Intensity-dependent Rabi model with a Kerr term: can a converged truncation be trusted?

A doublet (σz = ±1, σ₊ = σ₋† = |↑⟩⟨↓|) couples to an untruncated oscillator a. In units of a's quantum,
H = a†a + 10σz + 0.0002a†²a² + 0.6(a√(a†a) + √(a†a)a†)(σ₊ + σ₋).
Among the states that H connects to |0,↓⟩ (no quanta), the lowest level seems to settle when a few are kept. Is that plateau the sector's ground energy?

Bounds are rounded outwards (lower ones down, upper ones up). Gaps and percentages come from the printed numbers.

a√(a†a)σ₊ annihilates |0,↓⟩, and √(a†a)a†σ₊ and √(a†a)a†σ₋ alternately generate |0,↓⟩, |1,↑⟩, |2,↓⟩, |3,↑⟩, |4,↓⟩, …. In this chain d(n) = ⟨n|H|n⟩ and β(n) = ⟨n−1|H|n⟩², counting sites from 0.
|2j,↓⟩: d(2j) = 2j − 10 + 0.0002(2j)(2j−1) = 0.0008j² + 1.9996j − 10, β(2j) = 0.36(2j)².
|2j+1,↑⟩: d(2j+1) = (2j+1) + 10 + 0.0002(2j+1)(2j) = 0.0008j² + 2.0004j + 11, β(2j+1) = 0.36(2j+1)².
Thus d = −10, 11, −7.9996, 13.0012, −5.9976, 15.004, −3.994, 17.0084, … and β = 0, 0.36, 1.44, 3.24, 5.76, 9, 12.96, 17.64, ….

Cut after sites 1, 2, 3, 4, 6 and 8, the chain gives the upper bounds −10.01712888, −10.01773032, −10.01777710, −10.01778046, −10.01778086 and −10.01778086.

Further along, a flat wave of alternating sign has about this energy:
n | (d(n) + d(n+1))/2 | β(n+1) | β(n+2) | mean d minus both √β
2 | 2.5008 | 3.24 | 5.76 | −1.70
4 | 4.5032 | 9 | 12.96 | −2.10
10 | 10.52 | 43.56 | 51.84 | −3.28
20 | 20.58 | 158.76 | 174.24 | −5.22
40 | 40.82 | 605.16 | 635.04 | −8.98
100 | 102.5 | 3672.36 | 3745.44 | −19.3
200 | 208.5 | 14544.36 | 14689.44 | −33.3
400 | 432.5 | 57888.36 | 58177.44 | −49.3
1000 | 1200.5 | 360720.36 | 361441.44 | −1.30

For any weight q > 0, a link can lower the energy by at most qψ(n)² + (β/q)ψ(n−1)², by a completed square. So H ≥ diag R, with R(n) = d(n) − q(n) − β(n+1)/q(n+1) and q(0) = 0. The weights q(2j) = 0.6(2j) and q(2j+1) = 0.625(2j+1) give
R(2j) = 0.0008j² + 1.9996j − 10 − 0.6(2j) − 0.576(2j+1) = 0.0008j² − 0.3524j − 10.576,
R(2j+1) = 0.0008j² + 2.0004j + 11 − 0.625(2j+1) − 0.6(2j+2) = 0.0008j² − 0.4496j + 9.175.
So the lowest energy is E ≥ R(563) = −53.9938.

Now keep up to 611 sites exact. For the tail, q(2j) = 0.625(2j) and q(2j+1) = 0.64(2j+1) give
R(2j) = 0.0008j² + 1.9996j − 10 − 0.625(2j) − 0.5625(2j+1) = 0.0008j² − 0.3754j − 10.5625,
R(2j+1) = 0.0008j² + 2.0004j + 11 − 0.64(2j+1) − 0.576(2j+2) = 0.0008j² − 0.4316j + 9.208.
Positive Schur pivots on those sites prove each lower bound. With S = d(0) − E ≈ 40.5:
last site kept | lower (pivots) | upper (chain cut there) | gap/S | time
76 | −54.7 (tail) | −12.9 | 1.0 | 10 ms
147 | −54.7 (tail) | −23.3 | 0.78 | 20 ms
246 | −54.7 (tail) | −35.3 | 0.48 | 30 ms
358 | −54.61 (tail) | −44.65 | 0.25 | 40 ms
480 | −54.57 (tail) | −49.72 | 0.12 | 50 ms
610 | −50.538632 | −50.538550 | 2.0e-6 | 70 ms
(tail): set by the least R further out.

So the plateau is misleading: E lies at least 40.52 below −10.01778086. The last trial state peaks on site 498, |498,↓⟩, with ⟨a†a⟩ ≈ 499 and ⟨σz⟩ ≈ −0.017, where the chain cut after site 8 has ⟨a†a⟩ ≈ 0.00161 and ⟨σz⟩ ≈ −0.998 (uncertified). The first bound is short by 8.5% of S.